Raising a lower bound with T1 and T2 operators, a few at a time: one C–C π bond and one C–H σ bond of the molecule C=CON

The molecule C₂H₅NO (SMILES C=CON, with its heavy atoms numbered from the left). Bond lengths in Å: C1–C2 1.32; C1–H5 1.07. We keep 4 electrons in 4 localized RHF/6-31G orbitals, and freeze the other 28. Filled in the mean field: 1 = σ(C1–H5), 2 = π(C1–C2). Empty: 3 = π*(C1–C2), 4 = σ*(C1–H5).

Let a_p and b_p remove an up and a down electron from orbital p, and E_pq = a_p†a_q + b_p†b_q. Then H = Σ h_pq E_pq + ½ Σ (pq|rs) (E_pq E_rs − δ_qr E_ps) is defined by these rounded integrals, with h_pq = h_qp and (pq|rs) = (qp|rs) = (rs|pq). Any others are set to zero. That can drop small repulsion integrals, apart from their mean field, which we add to h. With that and the rounding, this H is only a model of the active space. Energies are in millihartree.
h11 = −2105, h22 = −1582, h33 = −1257, h44 = −1190, h14 = −143, h23 = −197
(11|11) = 688, (11|22) = 382, (11|33) = 384, (11|44) = 644, (22|22) = 457, (22|33) = 462, (22|44) = 379, (33|33) = 494, (33|44) = 382, (44|44) = 652
(12|12) = 21, (13|13) = 23, (14|14) = 158, (23|23) = 137, (24|24) = 13, (34|34) = 17
(11|14) = 3, (11|23) = 107, (22|14) = 77, (22|23) = 4, (33|14) = 83, (33|23) = −18, (44|14) = −11, (44|23) = 106
(12|13) = 21, (12|24) = 14, (12|34) = 16, (13|24) = 15, (13|34) = 17, (14|23) = 36, (24|34) = 14

E₀ is the lowest energy of this finite-basis H for N↑ = 2 up and N↓ = 2 down electrons. Write u_p = a_p†a_p and d_p = b_p†b_p for the occupations. ⟨H⟩ is linear in the moments, the expectation values of normal-ordered products, which make up the reduced density matrices (RDMs). As H is real, we can take the state to be real, so that a product and its adjoint have the same moment. We also average every state over exchanging up and down, so that ⟨d1⟩ = ⟨u1⟩ and so on. Minimizing ⟨H⟩ over all values of the moments that meet a chosen set of necessary conditions is a semidefinite program, and gives a lower bound (the variational 2-RDM method, or bootstrap).

The N-representability conditions that we impose are:
- Sum rules: ⟨(N↑ − 2)X⟩ = ⟨(N↓ − 2)X⟩ = 0, where X is 1, a_p†a_q or b_p†b_q.
- The square O†O has ⟨O†O⟩ ≥ 0 for every real combination O of the operators in a chosen basis, so that their moment matrix ⟨A†B⟩ is positive semidefinite. It has a block for each way of changing N↑ and N↓, up to exchanging them: a†a (with b†b and 1), a†b, aa, ba, a†a†, a†b†, a and a†. Complete blocks give the P (pair), Q (hole pair) and G (particle–hole) conditions.

For a cubic operator O, the three-body terms cancel in the anticommutator {O†, O} = O†O + OO†, which we take as its square. So ⟨{O†, O}⟩ ≥ 0 is one more condition on the same moments (Erdahl). Cubic operators in the basis get blocks of their own, with entries ⟨{A†, B}⟩. The blocks are a†aa (with b†ba) and b†aa, which if complete give the T2 condition, and aaa and baa, which give T1. As in the T2′ condition, block a†aa can also take linear operators L′ and L″, through ⟨(O + L′)†(O + L′) + (O + L″)(O + L″)†⟩ ≥ 0.

This H is small enough to diagonalize, so we do that first. To make a trial state, we take the main kets of the exact lowest state, and optimize and round their amplitudes. This trial state, which we don't normalize, gives an upper bound. In its kets, pq creates the singlet pair a_p†b_q† + a_q†b_p†, and pp creates a_p†b_p†.
ψ = 500|11 22⟩ − 95|11 33⟩ − 43|22 44⟩ + 10|12 34⟩ + 9|33 44⟩ − 6|22 33⟩ − 4|11 23⟩ − 3|11 44⟩ − 2|14 23⟩
Its energy is U ≈ −4785.460, and its correlation energy, counted from its first ket, is 42. The orbitals hold 1.98, 1.93, 0.07 and 0.02 electrons. By the gap we mean U minus the lower bound, and by a gain or loss a rise or fall of the lower bound. We also use E₀ to judge our progress and decide when to stop.

We start with every linear and quadratic operator in the basis. The bound is then −4787.017.

At each step we look for single operators or small groups that would rule out the current minimizer, and shortlist them, mainly by cheap estimates that use ψ. We try each candidate by solving again, and keep the one that raises the bound most per operator. Those that we show or work through are picked afterwards: the winner, and a sample that favours large gains and violations. Choices are made before rounding, and ties or very near ties are broken arbitrarily. Gains, losses and computed bounds follow from the rounded gaps, so a very small gain or loss shows as zero. Moments, matrix entries, weights and other diagnostics are each rounded from unrounded values, so they can disagree in the last digits, or show as zero when small. Numbers are computed in floating point unless they are called proved. Proved bounds are rounded outwards, and the windows between them come from the printed numbers, as do percentages. By the minimizer we mean the optimal moments, taken near their analytic centre if they aren't unique.

The dual solution is a certificate: it writes ⟨H⟩ as the bound plus nonnegative terms, such as weighted squares. A term's slack is its value in ψ, so the slacks add up to the gap and show where the bound, or ψ, falls short. In a tight certificate, an operator's square can therefore have a large weight only if the operator nearly annihilates ψ. A certificate's split into squares isn't unique, so squares that we quote in different places can come from different splits. If a square averages to −v at the minimizer, forcing it up to zero should raise the bound by about kv²/2, where k is its stiffness. A new operator often gains more than that, since it allows other squares too. One extra solve gives the stiffness of every square: 1/k = gᵀ(∇²Φ)⁻¹g, where g is the gradient of that average with respect to the independent moments, and Φ = −μ Σ log det is the interior-point solver's barrier, summed over the blocks and scalar inequalities, at the central path's point with μ = gap/200.

Step 1. The gap is 1.557. We try 22 candidates, and show 8.
(a) The minimizer has ⟨a1†b3†b4a2⟩ = −0.0066 (−0.0053 in ψ; coefficient 64 in ⟨H⟩, counting every term with this moment) and ⟨u2u3⟩ = 0 (0.0005 in ψ). For A = b2†a3a2, B = b2†a4a1 and C = b1†a4a2,
⟨{A†, A}⟩ = ⟨u2⟩ + ⟨u2u3⟩ − ⟨u2d2⟩ − ⟨u2d3⟩ = 0
⟨{A†, B}⟩ = ⟨a1†a4†a3a2⟩ = 0, ⟨{B†, B}⟩ = ⟨u2⟩ + ⟨u1u4⟩ − ⟨u1d2⟩ − ⟨u2d4⟩ = 0
⟨{A†, C}⟩ = −⟨a1†b3†b4a2⟩ = 0.0066, ⟨{B†, C}⟩ = −⟨a1†b1†b2a2⟩ = −0.003, ⟨{C†, C}⟩ = ⟨u1⟩ − ⟨u1d2⟩ − ⟨u1d4⟩ + ⟨u2u4⟩ = 0.041
So O = A − 0.5B − 0.2C has ⟨{O†, O}⟩ = −0.0016, against 0.00017 in ψ.
Adding b1†a4a2, b2†a4a1 and b2†a3a2 would give the enlarged matrix the lowest eigenvalue −0.0013, whose eigenvector's square has stiffness 1200000, which suggests a gain of 1.0. They gain 0.882, though none of them helps alone.
(b) The minimizer has ⟨a1†b3†b4a2⟩ = −0.0066 (−0.0053 in ψ; coefficient 64 in ⟨H⟩) and ⟨u1u4⟩ = 0 (0.0004 in ψ). For A = b1†a4a1 and B = b2†a3a1,
⟨{A†, A}⟩ = ⟨u1⟩ + ⟨u1u4⟩ − ⟨u1d1⟩ − ⟨u1d4⟩ = 0
⟨{A†, B}⟩ = −⟨a1†b3†b4a2⟩ = 0.0066, ⟨{B†, B}⟩ = ⟨u2⟩ + ⟨u1u3⟩ − ⟨u1d2⟩ − ⟨u2d3⟩ = 0.041
So O = A − 0.2B has ⟨{O†, O}⟩ = −0.0010, against 0.00032 in ψ.
Adding b1†a4a1 and b2†a3a1 would give eigenvalue −0.0011 and stiffness 900000, so we expect 0.54. They gain 0.382, though neither helps alone.
(c) The minimizer has ⟨a1†b2†b1a2⟩ = 0.0001 (0.0009 in ψ; coefficient 42 in ⟨H⟩) and ⟨u1u3⟩ = 0.0342 (0.0351 in ψ). For A = b1†a3a1, B = b2†a3a2 and C = b1†a4a2,
⟨{A†, A}⟩ = ⟨u1⟩ + ⟨u1u3⟩ − ⟨u1d1⟩ − ⟨u1d3⟩ = 0.0002
⟨{A†, B}⟩ = −⟨a1†b2†b1a2⟩ = −0.0001, ⟨{B†, B}⟩ = ⟨u2⟩ + ⟨u2u3⟩ − ⟨u2d2⟩ − ⟨u2d3⟩ = 0
⟨{A†, C}⟩ = ⟨a1†a3†a4a2⟩ = −0.0073, ⟨{B†, C}⟩ = −⟨a1†b3†b4a2⟩ = 0.0066, ⟨{C†, C}⟩ = ⟨u1⟩ − ⟨u1d2⟩ − ⟨u1d4⟩ + ⟨u2u4⟩ = 0.041
So O = A − B + 0.3C has ⟨{O†, O}⟩ = −0.0043, against 0.00048 in ψ.
Adding b1†a3a1, b1†a4a2 and b2†a3a2 would give eigenvalue −0.0020 and stiffness 220000, so we expect 0.44. They gain 0.659, though none of them helps alone.
Gains from other candidates: a1†a4a2, b1†b2a4 and b4†b3a4 → 0.533; a4†a3a1, b1†b2a1 and b4†b3a1 → 0.573; b1a3a1, b2a4a1 and b2a3a2 → 0.882; b1a3a1, b2a4a1 and b1a4a2 → 0.659; b1a3a1 and b1a4a2 → 0.347.
We keep b1†a4a2, b2†a4a1 and b2†a3a2. The new certificate has b1†a4a2 in the square of b2†a3a2 − 0.66 b2†a4a1 − 0.2 b1†a4a2, with weight 536.

Step 2. The gap is 0.675. We try 23 candidates, and show 8.
Slack in each block or other part of the certificate, leaving out any that rounds to zero: a†a 0.34, a†b 0.10, ba 0.06, a†b† 0.08, b†aa 0.10.
The off-diagonal moments that lower the minimizer's energy most, relative to ψ, are ⟨a1†b2†b3a4⟩ = −0.028 (−0.023 in ψ; coefficient 144 in ⟨H⟩), ⟨a1†b1†b3a3⟩ = −0.018 (−0.012 in ψ; coefficient 46 in ⟨H⟩), ⟨a1†b1†b4a4⟩ = −0.0865 (−0.0855 in ψ; coefficient 316 in ⟨H⟩) and ⟨d1a2†a3⟩ = −0.0067 (−0.0062 in ψ; coefficient 428 in ⟨H⟩).
The minimizer has ⟨u3⟩ = 0.0366 (0.0360 in ψ). For A = b3a3a2,
⟨{A†, A}⟩ = 1 − ⟨u2⟩ − 2⟨u3⟩ + ⟨u2u3⟩ + ⟨u2d3⟩ + ⟨u3d3⟩ = −0.00032
So O = A has ⟨{O†, O}⟩ = −0.00032, against 0.00017 in ψ.
Adding b3a3a2 would give eigenvalue −0.00032 and stiffness 2800000, so we expect 0.14. It gains 0.060.
Other candidates:
add | lowest eigenvector of the enlarged matrix | eigenvalue −v | eigenvector's square in ψ | k | kv²/2 | gain
b3†b1a4 | b3†b1a4 | −0.00017 | 0.00020 | 300000 | 0.004 | 0.004
b1†a3a1 | 0.9 b1†a3a1 − 0.4 b2†a3a2 + 0.3 b2†a4a1 + 0.2 b1†a4a2 | −0.0016 | 0.00024 | 190000 | 0.24 | 0.206
b2†a3a1, b2†a4a2 | b2†a4a2 + 0.2 b2†a3a1 | −0.0010 | 0.00023 | 160000 | 0.080 | 0.116
b4†a2a1 | b2†a3a2 − 0.1 b1†a4a2 + 0.04 b2†a4a1 + 0.013 b4†a2a1 | −0.00012 | 0.000005 | 40000000 | 0.29 | 0.096
b4†a3a2 | b4†a3a2 | −0.000073 | 0.00017 | 270000 | 0.001 | 0.000
b4†a4a3 | 0.7 b4†a4a3 + 0.7 b2†a3a2 − 0.1 b2†a4a1 − 0.09 b1†a4a2 | −0.00057 | 0.000039 | 230000 | 0.037 | 0.027
b1a3a1, b1a4a2 | b1a4a2 + 0.2 b1a3a1 | −0.0011 | 0.00018 | 170000 | 0.10 | 0.160
We keep b1†a3a1, which takes two electrons from σ(C1–H5) and π*(C1–C2) and puts one into σ(C1–H5).

Step 3. The gap is 0.469. We try 24 candidates, and show 7.
Slack by part: a†a 0.201, a†b 0.028, aa 0.007, ba 0.029, a†a† 0.007, a†b† 0.061, b†aa 0.136.
For A = b1a4a1 and B = b1a3a2,
⟨{A†, A}⟩ = 1 − 2⟨u1⟩ − ⟨u4⟩ + ⟨u1u4⟩ + ⟨u1d1⟩ + ⟨u1d4⟩ = −0.00009
⟨{A†, B}⟩ = ⟨a1†a4†a3a2⟩ = −0.00046, ⟨{B†, B}⟩ = 1 − ⟨u1⟩ − ⟨u2⟩ − ⟨u3⟩ + ⟨u1d2⟩ + ⟨u1d3⟩ + ⟨u2u3⟩ = 0.0011
So O = A + 0.3B has ⟨{O†, O}⟩ = −0.00027, against 0.000034 in ψ.
Adding b1a4a1 and b1a3a2 would give eigenvalue −0.00024 and stiffness 2900000, so we expect 0.084. They gain 0.075, and separately they gain 0.009 and 0.000.
Other candidates:
add | eigenvector | −v | in ψ | k | kv²/2 | gain
b1†a3a2 | b1†a3a2 | −0.000093 | 0.00017 | 1600000 | 0.007 | 0.009
b2†a2a1 | b2†a2a1 | −0.000085 | 0.000092 | 2700000 | 0.010 | 0.012
b4†a2a1 | 0.8 b1†a3a1 − 0.6 b2†a3a2 + 0.2 b1†a4a2 − 0.019 b4†a2a1 + … | −0.00026 | 0.000020 | 14000000 | 0.47 | 0.145
b4†a4a3 | 0.8 b4†a4a3 + 0.4 b2†a3a2 − 0.4 b2†a4a1 − 0.07 b1†a4a2 + … | −0.00051 | 0.000013 | 470000 | 0.061 | 0.103
b1a4a1, b2a4a2 | b1a4a1 − 0.08 b2a4a2 | −0.00036 | 0.000011 | 1900000 | 0.12 | 0.075
b2a4a3 | b2a4a3 | −0.000085 | 0.000092 | 2700000 | 0.010 | 0.012
We keep b4†a2a1, which takes two electrons from σ(C1–H5) and π(C1–C2) and puts one into σ*(C1–H5).

Step 4. The gap is 0.324. We try 22 candidates, and show 7.
Slack by part: a†a 0.195, a†b 0.055, ba 0.030, a†b† 0.031, b†aa 0.013.
Terms with most slack, taking at most one from each block: the square of u3 + d3 − 0.98 a2†a3 − 2.02 + … with weight 113 has 0.11; the square of a2†b3 − 0.76 a1†b4 − 0.6 a1†b1 + 0.55 a3†b3 + … with weight 45 has 0.05.
For A = b2†a2a1,
⟨{A†, A}⟩ = ⟨u2⟩ + ⟨u1u2⟩ − ⟨u1d2⟩ − ⟨u2d2⟩ = −0.00007
So O = A has ⟨{O†, O}⟩ = −0.000070, against 0.000092 in ψ.
Adding b2†a2a1 would give eigenvalue −0.000072 and stiffness 2800000, so we expect 0.007. It gains 0.008.
Other candidates:
add | eigenvector | −v | in ψ | k | kv²/2 | gain
b3†a4a1 | 0.7 b3†a4a1 − 0.5 b2†a4a1 − 0.5 b1†a3a1 − 0.1 b1†a4a2 + … | −0.00027 | 0.000074 | 1300000 | 0.047 | 0.068
b4†a4a2 | 0.9 b2†a3a2 − 0.3 b4†a4a2 − 0.1 b1†a3a1 − 0.1 b1†a4a2 + … | −0.00013 | 0.00012 | 1300000 | 0.011 | 0.023
b4†a4a3 | 0.8 b4†a4a3 − 0.5 b2†a4a1 + 0.4 b2†a3a2 − 0.05 b1†a4a2 + … | −0.00054 | 0.000007 | 450000 | 0.066 | 0.080
b1a4a1, b2a4a2 | b1a4a1 − 0.08 b2a4a2 | −0.00028 | 0.000011 | 2000000 | 0.078 | 0.060
b3a4a2, b2a4a3 | 0.9 b2a4a3 − 0.3 b3a4a2 | −0.00023 | 0.000051 | 2700000 | 0.071 | 0.035
b2a4a3 | b2a4a3 | −0.000072 | 0.000092 | 2800000 | 0.007 | 0.008
We keep b4†a4a3, which takes two electrons from π*(C1–C2) and σ*(C1–H5) and puts one into σ*(C1–H5).

Step 5. The gap is 0.244. We try 22 candidates.
As a check, we then solve for each operator not yet in block b†aa, with these gains: b1†a2a1 → 0.002; b1†a4a1 → 0.000; b1†a3a2 → 0.000; b1†a4a3 → 0.002; b2†a2a1 → 0.002; b2†a3a1 → 0.000; b2†a4a2 → 0.000; b2†a4a3 → 0.000; b3†a2a1 → 0.000; b3†a3a1 → 0.000; b3†a4a1 → 0.064; b3†a3a2 → 0.044; b3†a4a2 → 0.000; b3†a4a3 → 0.000; b4†a3a1 → 0.002; b4†a4a1 → 0.000; b4†a3a2 → 0.000; b4†a4a2 → 0.024.
And for each not yet in block baa: b1a2a1 → 0.000; b2a2a1 → 0.000; b3a2a1 → 0.000; b4a2a1 → 0.000; b1a3a1 → 0.000; b2a3a1 → 0.000; b3a3a1 → 0.000; b4a3a1 → 0.000; b1a4a1 → 0.000; b2a4a1 → 0.000; b3a4a1 → 0.000; b4a4a1 → 0.000; b1a3a2 → 0.000; b2a3a2 → 0.000; b3a3a2 → 0.000; b4a3a2 → 0.000; b1a4a2 → 0.000; b2a4a2 → 0.000; b3a4a2 → 0.000; b4a4a2 → 0.000; b1a4a3 → 0.000; b2a4a3 → 0.002; b3a4a3 → 0.000; b4a4a3 → 0.000.
The best of these is also the best of our candidates. We keep b3†a4a1, which takes two electrons from σ(C1–H5) and σ*(C1–H5) and puts one into π*(C1–C2). Since b3†a4a1 takes an electron from the nearly empty σ*(C1–H5), and its adjoint puts an electron into the nearly full σ(C1–H5), both nearly annihilate ψ, and its square averages to only 0.0002 there. The new certificate has b3†a4a1 in the square of b2†a4a1 − 0.27 b3†a4a1 + 0.24 b1†a3a1 − 0.23 b2†a3a2 + …, with weight 853, and its cross terms with b3†a4a1 supply −459 of the coefficient −788 of ⟨a2†a3⟩ in ⟨H⟩.

Step 6. The gap is 0.180. We try 22 candidates, and show 9.
Terms with most slack: the square of a1†a4 + b1†b4 + 0.27 u3 − 0.52 + … with weight 288 has 0.047; the square of a1†b1 + 0.99 a2†b2 − 0.53 a2†b3 + 0.43 a1†b4 + … with weight 95 has 0.024; the square of a2†b3† − a3†b2† + 0.53 a1†b4† − 0.53 a4†b1† with weight 45 has 0.018.
The minimizer has ⟨u2d4⟩ = 0.00720 (0.00747 in ψ). For A = b2a4a3 and B = b3a4a2,
⟨{A†, A}⟩ = 1 − ⟨u2⟩ − ⟨u3⟩ − ⟨u4⟩ + ⟨u2d3⟩ + ⟨u2d4⟩ + ⟨u3u4⟩ = −0.00007
⟨{A†, B}⟩ = ⟨a2†b3†b2a3⟩ = 0.00028, ⟨{B†, B}⟩ = 1 − ⟨u2⟩ − ⟨u3⟩ − ⟨u4⟩ + ⟨u2u4⟩ + ⟨u2d3⟩ + ⟨u3d4⟩ = 0.0010
So O = A − 0.2B has ⟨{O†, O}⟩ = −0.00014, against 0.000040 in ψ.
Adding b3a4a2 and b2a4a3 would give eigenvalue −0.00014 and stiffness 4900000, so we expect 0.048. They gain 0.024, and separately they gain 0.000 and 0.006.
Other candidates:
add | eigenvector | −v | in ψ | k | kv²/2 | gain
b1†a2a1 | 0.7 b2†a3a2 − 0.4 b2†a4a1 + 0.4 b1†a2a1 + 0.3 b4†a4a3 + … | −0.000027 | 0.000016 | 1600000 | 0.001 | 0.003
b1†a2a1, b3†a3a2 | 0.6 b4†a4a3 + 0.5 b3†a3a2 + 0.5 b1†a2a1 + 0.3 b3†a4a1 + … | −0.00033 | 0.000089 | 780000 | 0.042 | 0.038
b2†a2a1 | b2†a2a1 | −0.000074 | 0.000092 | 2500000 | 0.007 | 0.006
b3†a3a2 | 0.7 b4†a4a3 + 0.5 b3†a3a2 + 0.4 b3†a4a1 − 0.3 b1†a3a1 + … | −0.00021 | 0.000072 | 1300000 | 0.029 | 0.031
b3†a3a2, b4†a3a1 | 0.7 b4†a4a3 + 0.7 b3†a3a2 − 0.09 b4†a3a1 + 0.08 b2†a3a2 + … | −0.00039 | 0.000038 | 560000 | 0.043 | 0.040
b3†a3a2, b4†a3a1, b4†a4a2 | 0.6 b4†a4a2 − 0.5 b3†a3a2 − 0.4 b2†a3a2 − 0.4 b4†a4a3 + … | −0.00062 | 0.00012 | 110000 | 0.021 | 0.054
b2a4a3 | b2a4a3 | −0.000074 | 0.000092 | 2500000 | 0.007 | 0.006
b2a4a3, b3a4a3 | b2a4a3 − 0.008 b3a4a3 | −0.00014 | 0.000031 | 3800000 | 0.037 | 0.023
We keep b3†a3a2, which takes two electrons from π(C1–C2) and π*(C1–C2) and puts one into π*(C1–C2).

Step 7. The gap is 0.149. We try 24 candidates, and show 7.
Slack by part: a†a 0.095, a†b 0.016, ba 0.014, a†b† 0.018, b†aa 0.006.
The minimizer has ⟨u3d3⟩ = 0.03517 (0.03496 in ψ) and ⟨a1†a3†a4a2⟩ = −0.0067 (−0.0063 in ψ; coefficient −80 in ⟨H⟩). For A = b3†b2a3, B = b1†b2a1 and C = b4†b1a3,
⟨{A†, A}⟩ = ⟨u3⟩ − ⟨u2u3⟩ + ⟨u2d3⟩ − ⟨u3d3⟩ = 0.00106
⟨{A†, B}⟩ = −⟨a1†b3†b1a3⟩ = 0.00040, ⟨{B†, B}⟩ = ⟨u1⟩ − ⟨u1u2⟩ − ⟨u1d1⟩ + ⟨u1d2⟩ = 0.0020
⟨{A†, C}⟩ = −⟨a1†a3†a4a2⟩ = 0.00671, ⟨{B†, C}⟩ = 0, ⟨{C†, C}⟩ = ⟨u4⟩ − ⟨u1u4⟩ + ⟨u1d3⟩ − ⟨u3d4⟩ = 0.0417
So O = A − 0.2B − 0.16C has ⟨{O†, O}⟩ = −0.00010, against 0.00031 in ψ.
Adding b1†b2a1, b3†b2a3 and b4†b1a3 would give eigenvalue −0.00010 and stiffness 750000, so we expect 0.004. They gain 0.004, though none of them helps alone.
Other candidates:
add | eigenvector | −v | in ψ | k | kv²/2 | gain
b1†a2a1 | 0.7 b1†a2a1 + 0.5 b3†a3a2 + 0.4 b1†a3a1 − 0.3 b2†a3a2 + … | −0.00015 | 0.000036 | 620000 | 0.007 | 0.007
b1†a4a1, b3†a4a3 | 0.9 b3†a4a3 − 0.4 b1†a4a1 | −0.00014 | 0.000091 | 720000 | 0.007 | 0.007
b4†a3a1 | 0.6 b4†a4a3 + 0.6 b3†a3a2 + 0.5 b1†a3a1 − 0.08 b4†a3a1 + … | −0.000079 | 0.000030 | 1100000 | 0.003 | 0.009
b1a4a1, b2a4a2 | b1a4a1 − 0.06 b2a4a2 | −0.000092 | 0.0000005 | 3400000 | 0.014 | 0.010
b3a4a2, b2a4a3 | b2a4a3 − 0.2 b3a4a2 | −0.00013 | 0.000040 | 4400000 | 0.037 | 0.016
b2a4a3, b3a4a3 | b2a4a3 − 0.008 b3a4a3 | −0.00013 | 0.000031 | 4200000 | 0.035 | 0.014
We keep b4†a3a1, which takes two electrons from σ(C1–H5) and π*(C1–C2) and puts one into σ*(C1–H5).

Step 8. The gap is 0.140. We try 23 candidates, and show 9.
(a) The minimizer has ⟨a1†b3†b1a3⟩ = −0.00035 (−0.00015 in ψ; coefficient 46 in ⟨H⟩) and ⟨u3d3⟩ = 0.03517 (0.03496 in ψ). For A = b3†a3a2, B = b1†a2a1 and C = b4†a3a1,
⟨{A†, A}⟩ = ⟨u3⟩ + ⟨u2u3⟩ − ⟨u2d3⟩ − ⟨u3d3⟩ = 0.00065
⟨{A†, B}⟩ = ⟨a1†b3†b1a3⟩ = −0.00035, ⟨{B†, B}⟩ = ⟨u1⟩ + ⟨u1u2⟩ − ⟨u1d1⟩ − ⟨u1d2⟩ = 0.00014
⟨{A†, C}⟩ = −⟨a1†b3†b4a2⟩ = 0.0049, ⟨{B†, C}⟩ = −⟨a1†b3†b2a4⟩ = −0.0014, ⟨{C†, C}⟩ = ⟨u4⟩ + ⟨u1u3⟩ − ⟨u1d4⟩ − ⟨u3d4⟩ = 0.042
So O = A + 0.9B − 0.1C has ⟨{O†, O}⟩ = −0.00017, against 0.000065 in ψ.
Adding b1†a2a1 would give eigenvalue −0.00012 and stiffness 580000, so we expect 0.004. It gains 0.011.
(b) The minimizer has ⟨u3d3⟩ = 0.03517 (0.03496 in ψ). For A = b3†a4a1, B = b4†a4a2, C = b3†a3a2 and D = b4†a3a1,
⟨{A†, A}⟩ = ⟨u3⟩ + ⟨u1u4⟩ − ⟨u1d3⟩ − ⟨u3d4⟩ = 0.00017
⟨{A†, B}⟩ = −⟨a1†b4†b3a2⟩ = 0.000409, ⟨{B†, B}⟩ = ⟨u4⟩ + ⟨u2u4⟩ − ⟨u2d4⟩ − ⟨u4d4⟩ = 0.00112
⟨{A†, C}⟩ = ⟨a1†a4†a3a2⟩ = −0.00030, ⟨{B†, C}⟩ = −⟨a3†b4†b3a4⟩ = −0.00073, ⟨{C†, C}⟩ = ⟨u3⟩ + ⟨u2u3⟩ − ⟨u2d3⟩ − ⟨u3d3⟩ = 0.00065
⟨{A†, D}⟩ = −⟨a3†b3†b4a4⟩ = −0.00193, ⟨{B†, D}⟩ = ⟨a1†a3†a4a2⟩ = −0.00666, ⟨{C†, D}⟩ = −⟨a1†b3†b4a2⟩ = 0.00493, ⟨{D†, D}⟩ = ⟨u4⟩ + ⟨u1u3⟩ − ⟨u1d4⟩ − ⟨u3d4⟩ = 0.0418
So O = A − B + 0.8C − 0.2D has ⟨{O†, O}⟩ = −0.00022, against 0.00013 in ψ.
Adding b4†a4a2 would give eigenvalue −0.00011 and stiffness 220000, so we expect 0.001. It gains 0.014.
Gains from other candidates: b1†a4a3 → 0.005; b2†a2a1 → 0.004; b2†a4a3 and b3†a4a3 → 0.006; b3†a3a1, b3†a4a2 and b3†a4a3 → 0.026; b2a3a1 and b2a4a3 → 0.008; b3a3a1 and b2a4a3 → 0.010; b3a4a2 and b2a4a3 → 0.015.
We keep b4†a4a2, which takes two electrons from π(C1–C2) and σ*(C1–H5) and puts one into σ*(C1–H5).

Step 9. The gap is 0.126. We try 22 candidates, and show 9.
Terms with most slack: the square of a2†a3 + b2†b3 + 0.26 a1†a4 + 0.26 b1†b4 + … with weight 209 has 0.047; the square of b4a3 + b3a4 + 0.04 b2a1 + 0.04 b1a2 + … with weight 23 has 0.012.
(a) For A = b3a2a1, B = b1a3a2 and C = b2a2a1,
⟨{A†, A}⟩ = 1 − ⟨u1⟩ − ⟨u2⟩ − ⟨u3⟩ + ⟨u1u2⟩ + ⟨u1d3⟩ + ⟨u2d3⟩ = 0.00004
⟨{A†, B}⟩ = −⟨a1†b3†b1a3⟩ = 0.00030, ⟨{B†, B}⟩ = 1 − ⟨u1⟩ − ⟨u2⟩ − ⟨u3⟩ + ⟨u1d2⟩ + ⟨u1d3⟩ + ⟨u2u3⟩ = 0.0007
⟨{A†, C}⟩ = −⟨a2†a3⟩ + ⟨d1a2†a3⟩ + ⟨d2a2†a3⟩ = −0.008, ⟨{B†, C}⟩ = −⟨a1†b2†b1a3⟩ = 0.000, ⟨{C†, C}⟩ = 1 − ⟨u1⟩ − 2⟨u2⟩ + ⟨u1u2⟩ + ⟨u1d2⟩ + ⟨u2d2⟩ = 0.96
So O = A − 0.4B + 0.01C has ⟨{O†, O}⟩ = −0.00015, against 0.000034 in ψ.
Adding b2a2a1, b3a2a1 and b1a3a2 would give eigenvalue −0.00014 and stiffness 1900000, so we expect 0.019. They gain 0.025, though none of them helps alone.
(b) For A = b1a4a3 and B = b3a4a1,
⟨{A†, A}⟩ = 1 − ⟨u1⟩ − ⟨u3⟩ − ⟨u4⟩ + ⟨u1d3⟩ + ⟨u1d4⟩ + ⟨u3u4⟩ = 0.000069
⟨{A†, B}⟩ = ⟨a1†b3†b1a3⟩ = −0.00030, ⟨{B†, B}⟩ = 1 − ⟨u1⟩ − ⟨u3⟩ − ⟨u4⟩ + ⟨u1u4⟩ + ⟨u1d3⟩ + ⟨u3d4⟩ = 0.00067
So O = A + 0.4B has ⟨{O†, O}⟩ = −0.000064, against 0.000031 in ψ.
Adding b3a4a1 and b1a4a3 would give eigenvalue −0.000057 and stiffness 1500000, so we expect 0.002. They gain 0.004, though neither helps alone.
(c) For A = b1†a2a1, B = b3†a3a2 and C = b4†a3a1,
⟨{A†, A}⟩ = ⟨u1⟩ + ⟨u1u2⟩ − ⟨u1d1⟩ − ⟨u1d2⟩ = 0.00007
⟨{A†, B}⟩ = ⟨a1†b3†b1a3⟩ = −0.00030, ⟨{B†, B}⟩ = ⟨u3⟩ + ⟨u2u3⟩ − ⟨u2d3⟩ − ⟨u3d3⟩ = 0.00067
⟨{A†, C}⟩ = −⟨a1†b3†b2a4⟩ = −0.0014, ⟨{B†, C}⟩ = −⟨a1†b3†b4a2⟩ = 0.0050, ⟨{C†, C}⟩ = ⟨u4⟩ + ⟨u1u3⟩ − ⟨u1d4⟩ − ⟨u3d4⟩ = 0.042
So O = A + 0.8B − 0.07C has ⟨{O†, O}⟩ = −0.00014, against 0.000036 in ψ.
Adding b1†a2a1 would give eigenvalue −0.00010 and stiffness 1100000, so we expect 0.006. It gains 0.012.
Gains from other candidates: b1†a4a1, b2†a4a3 and b3†a4a3 → 0.025; b1†a4a3 → 0.010; b4a3a1, b3a4a1 and b1a4a3 → 0.007; b2a4a2 and b2a4a3 → 0.004; b3a4a2 and b2a4a3 → 0.005; b2a4a3 and b3a4a3 → 0.005.
We keep b1†a2a1, which takes two electrons from σ(C1–H5) and π(C1–C2) and puts one into σ(C1–H5).

Step 10. The gap is 0.114. We try 19 candidates.
As a check, we then solve for each operator not yet in block b†aa, with these gains: b1†a4a1 → 0.000; b1†a3a2 → 0.000; b1†a4a3 → 0.010; b2†a2a1 → 0.000; b2†a3a1 → 0.000; b2†a4a2 → 0.000; b2†a4a3 → 0.000; b3†a2a1 → 0.000; b3†a3a1 → 0.000; b3†a4a2 → 0.000; b3†a4a3 → 0.000; b4†a4a1 → 0.000; b4†a3a2 → 0.000.
The best of these is also the best of our candidates. We keep b1†a4a3, which takes two electrons from π*(C1–C2) and σ*(C1–H5) and puts one into σ(C1–H5).

Step 11. The gap is 0.104. We try 14 candidates, and show 10.
add | eigenvector | −v | in ψ | k | kv²/2 | gain
b1†a4a1, b2†a4a2, b3†a3a1, b3†a4a2, b3†a4a3 | 0.7 b3†a4a3 + 0.5 b3†a3a1 − 0.4 b1†a4a1 − 0.3 b2†a4a2 + … | −0.00014 | 0.000015 | 1800000 | 0.018 | 0.028
b3†a3a1, b3†a4a2, b3†a4a3 | 0.8 b3†a4a3 + 0.5 b3†a3a1 + 0.1 b3†a4a2 | −0.00010 | 0.000023 | 2200000 | 0.011 | 0.011
b3†a4a2, b3†a4a3, b4†a4a1 | 0.9 b3†a4a3 − 0.5 b4†a4a1 + 0.1 b3†a4a2 | −0.000068 | 0.000027 | 2800000 | 0.006 | 0.006
b2a2a1, b3a2a1 | b3a2a1 + 0.008 b2a2a1 | −0.0000055 | 0.000031 | 8300000 | <0.001 | 0.001
b2a2a1, b3a2a1, b3a3a1, b3a4a2 | 0.8 b3a2a1 − 0.6 b3a4a2 − 0.2 b3a3a1 − 0.013 b2a2a1 | −0.00012 | 0.000013 | 1500000 | 0.011 | 0.012
b3a2a1, b2a3a1, b3a3a1, b1a3a2, b3a4a2 | 0.7 b3a2a1 − 0.5 b3a4a2 − 0.4 b1a3a2 + 0.3 b2a3a1 + … | −0.00014 | 0.000015 | 1800000 | 0.018 | 0.028
b3a2a1, b3a3a1 | b3a2a1 − 0.04 b3a3a1 | −0.0000062 | 0.000042 | 8400000 | <0.001 | 0.001
b3a2a1, b3a3a1, b3a4a2 | 0.8 b3a2a1 − 0.5 b3a4a2 − 0.1 b3a3a1 | −0.00010 | 0.000023 | 2200000 | 0.011 | 0.011
b1a4a1, b2a4a3 | 0.8 b2a4a3 + 0.6 b1a4a1 | −0.000023 | 0.000032 | 5100000 | 0.001 | 0.002
b2a4a2, b2a4a3 | b2a4a3 + 0.04 b2a4a2 | −0.0000028 | 0.000042 | 7300000 | <0.001 | 0.000
We keep b1†a4a1, b2†a4a2, b3†a3a1, b3†a4a2 and b3†a4a3. The new certificate has b3†a4a2 in the square of b3†a4a3 − 0.53 b1†a4a1 − 0.25 b2†a4a2 + 0.06 b3†a4a2 + …, with weight 371, and its cross terms with b3†a4a2 supply 12 of the coefficient 16 of ⟨d2a2†a3⟩ in ⟨H⟩.

With 17 operators added, the bound is −4785.536 and the gap is 0.076. We stop here, because little is left to gain in this way.

To judge what completing one block would gain, we can add up kv²/2 over the negative eigenvectors that it would have at the last minimizer:
block | lowest eigenvalue | Σ kv²/2 | gain
a†aa | −0.00044 | 0.26 | 0.061
b†aa | −0.00022 | 0.053 | 0.027
aaa | 0 | 0 | 0.000
baa | −0.00022 | 0.053 | 0.027
Completing every cubic block would leave a gap of 0.015.

To see which of the first 10 choices still matter, we take each out of the final basis in turn:
operators | gain when added | loss if removed now
b1†a4a2, b2†a4a1, b2†a3a2 | 0.882 | 0.053
b1†a3a1 | 0.206 | 0.009
b4†a2a1 | 0.145 | 0.018
b4†a4a3 | 0.080 | 0.006
b3†a4a1 | 0.064 | 0.017
b3†a3a2 | 0.031 | 0.009
b4†a3a1 | 0.009 | 0.022
b4†a4a2 | 0.014 | 0.014
b1†a2a1 | 0.012 | 0.009
b1†a4a3 | 0.010 | 0.011

A cheaper search takes the candidate with the highest score per operator at each step, without trying the others. Let −v be the lowest eigenvalue that the candidate's block would have at the minimizer, and s the average in ψ of that eigenvector's square. From the same start, each score picks up to 17 operators, and stops sooner if it finds no candidate that fits. These are its picks, and the gap after each:
By the violation v: b1†a3a1, b1†a4a2 and b2†a3a2 → 0.898; b2†a4a1 → 0.469; b4†a4a3 → 0.366; b3†a4a1 → 0.316; b4†a4a2 → 0.269; b4†a2a1 → 0.158; b1†a2a1 → 0.145; b3†a3a2 → 0.139; b4†a3a1 → 0.114; b1†a4a3 → 0.104; b3†a3a1, b3†a4a2 and b3†a4a3 → 0.093; b1†a4a1 → 0.080; b2†a4a2 → 0.076.
By the relative violation v/(v + s): b1†a3a2 and b2†a3a1 → 1.469; b1†a4a1 → 0.669; b2†a4a2 → 0.412; b3†a4a3 → 0.366; b2†a2a1 → 0.360; b3†a2a1 → 0.270; b2†a4a3 → 0.254; b1†a2a1 → 0.243; b3†a3a2 → 0.232; b4†a4a2 → 0.227; b4†a3a2 → 0.194; b3†a3a1 → 0.180; b3†a4a2 → 0.161; b4†a4a1 → 0.127; b2†a4a1 → 0.124; b4†a4a3 → 0.116.
By their product v²/(v + s): b1†a3a1, b1†a4a2 and b2†a3a2 → 0.898; b2†a4a1 → 0.469; b4†a4a3 → 0.366; b4†a2a1 → 0.244; b3†a4a1 → 0.180; b1†a4a3, b3†a3a2, b4†a3a1 and b4†a4a2 → 0.116; b1†a2a1 → 0.104; b1†a4a1, b3†a4a2, b3†a4a3 and b4†a4a1 → 0.078; b2†a4a2 → 0.074.
The search above, which also tried larger groups, left 0.076 after 17 operators.

The sum-of-squares certificate for the conditions that we chose, rounded to rational numbers and verified in exact arithmetic, proves E₀ ≥ −4785.536. These are some of its main squares:
weight | operator | slack
894 | a1†b1† + 0.09 a4†b4† − 0.04 a1†b4† − 0.04 a4†b1† + … | 0.015
486 | a2†b2† + 0.19 a3†b3† + … | 0.004
97 | a1†a4 + 0.86 a2†a3 + 0.57 b2†b3 − 0.38 + … | 0.015
583 | b1†a3a1 + 0.39 b4†a4a3 − 0.33 b3†a3a2 + 0.32 b4†a4a2 + … | 0.007
305 | b2†a3a2 + 0.86 b3†a3a2 − 0.67 b1†a2a1 + 0.38 b4†a4a3 + … | 0.0003
228 | b4†a4a2 − b4†a4a3 + 0.38 b3†a3a2 − 0.11 b1†a2a1 + … | 0.001
To see why a1†b1† and a4†b4† go together, note that a1†b1†|22 44⟩ = a4†b4†|11 22⟩. These kets have amplitudes −43 and 500 in ψ, so they cancel in a1†b1† + 0.086 a4†b4†. Its square averages to 0.00014 in ψ, against 0.0075 for a1†b1† alone.
Note that a2†b2†|11 33⟩ = a3†b3†|11 22⟩. These kets have amplitudes −95 and 500 in ψ, so they cancel in a2†b2† + 0.19 a3†b3†. Its square averages to 0.00004 in ψ, against 0.035 for a2†b2† alone.
Since a1†a4 takes an electron from the nearly empty σ*(C1–H5), it nearly annihilates ψ, and its square averages to only 0.0079 there.

With the trial state, we have proved −4785.536 ≤ E₀ ≤ −4785.460, a window of 0.076, or 0.18% of ψ's correlation energy. Our earlier diagonalization gave E₀ ≈ −4785.473, so the lower bound is off by 0.063 and the upper by 0.013.